Frustrating spins 1 on a 9-site fragment of the triangular lattice

All 9 sites have spin s = 1. H = Σ J Sᵢ·Sⱼ over 12 bonds:
J = 1 on 1–2, 2–3, 3–5, 4–8, 5–6, 5–8, 6–9, 7–9
J = x on 1–3, 3–6, 4–5, 6–7
As x rises from 0, bound the first point x* at which the ground state's total spin changes.

Bounds are rounded outwards (lower ones down, upper ones up), and the intercepts and slopes of the states' lines are rounded up. Percentages come from the printed bounds.

Write H = A + xB. For x ≤ 0, Lieb–Mattis applies to the sublattices {1,3,6,7,8} and {2,4,5,9}, of spins 5×1 = 5 and 4×1 = 4, so S = 1. Let E be the lowest energy with S = 1, and F that of the other 9 sectors. Certified diagonalization (0.4 s) gives, at x = 0:
S | multiplets | energy ≥ | slope ⟨B⟩ ≤
0 | 232 | −10.914 | 2.760
1 | 603 | −11.259 | 3.500
2 | 750 | −10.676 | 3.209
3 | 672 | −9.390 | 3.223
4 | 468 | −7.635 | 3.226
The 5 sectors left out have energy ≥ −5.563.

Split B into solvable pieces, with S(…) summing spins:
  0.5 S₃·S(1,6) ≥ −0.5×1×(2 + 1) = −1.5; likewise S₆·S(3,7)
  0.5 S₁·S₃ ≥ −0.5×1×(1 + 1) = −1; likewise S₆·S₇
  S₄·S₅ ≥ −1×(1 + 1) = −2
Pairs in several pieces get their full J: 2×0.5 = 1 on 1–3, 3–6 (and pairs equivalent by symmetry). So B ≥ −2×1.5 − 2×1 − 2 = −7. By Weyl, F ≥ −10.914 − 7x while E's state at x = 0 gives E ≤ −11.258 + 3.5x, so x* ≥ 0.344/10.5 ≥ 0.0327.

E and F are concave, so they lie above their chords and below their states' lines ⟨A⟩ + x⟨B⟩. The spin holds while one of E's lines is under F's chords, and has changed once one of F's lines is under E's chords. A coarse scan first finds the spin changed at x = 0.5, so start there.
x = 0.5: E ≥ −9.647 with line −10.964 + 2.638x, and F ≥ −9.649 (S = 0) with line −10.734 + 2.173x.
  −10.964 + 2.638x minus F's chord is −0.05 at 0 and 0.004 at 0.5, so x* ≥ 0.5×0.05/0.054 ≥ 0.462.
  −10.734 + 2.173x minus E's chord is 0.525 at 0 and −0.0005 at 0.5, so x* ≤ 0.5×0.525/0.5255 ≤ 0.500.
x = 0.48: E ≥ −9.7 with line −11.014 + 2.738x, and F ≥ −9.693 (S = 0) with line −10.756 + 2.217x.
  [0, 0.48] is safe: at worst, at 0.48, −9.699 < −9.693.
  −11.014 + 2.738x minus F's chord is −0.00676 at 0.48 and 0.004 at 0.5, so x* ≥ 0.48 + 0.02×0.00676/0.01076 ≥ 0.4925.
  −10.756 + 2.217x minus E's chord is 0.00816 at 0.48 and −0.0005 at 0.5, so x* ≤ 0.48 + 0.02×0.00816/0.00866 ≤ 0.4989.
x = 0.495: E ≥ −9.6594 with line −10.9782 + 2.6643x, and F ≥ −9.6592 (S = 0) with line −10.7403 + 2.1842x.
  [0.48, 0.495] is safe: at worst, at 0.495, −9.6593 < −9.6592.
  −10.9782 + 2.6643x minus F's chord is −0.0001715 at 0.495 and 0.00295 at 0.5, so x* ≥ 0.495 + 0.005×0.0001715/0.0031215 ≥ 0.4952.
  −10.7403 + 2.1842x minus E's chord is 0.000279 at 0.495 and −0.0012 at 0.5, so x* ≤ 0.495 + 0.005×0.000279/0.001479 ≤ 0.4960.

So 0.4952 ≤ x* ≤ 0.4960. The width is 0.16% of the lower end, and Weyl's bound reached 6.6% of that end. To first order in x, S = 0 would cross at (−10.914 + 11.259)/(3.5 − 2.76) ≈ 0.466. Classical spins start to cant near 0.500. Further diagonalization finds a ground state with S = 0 at x = 0.497, 0.5, 1, 1.5 and 2; S = 1 at x = 3, 5 and 10.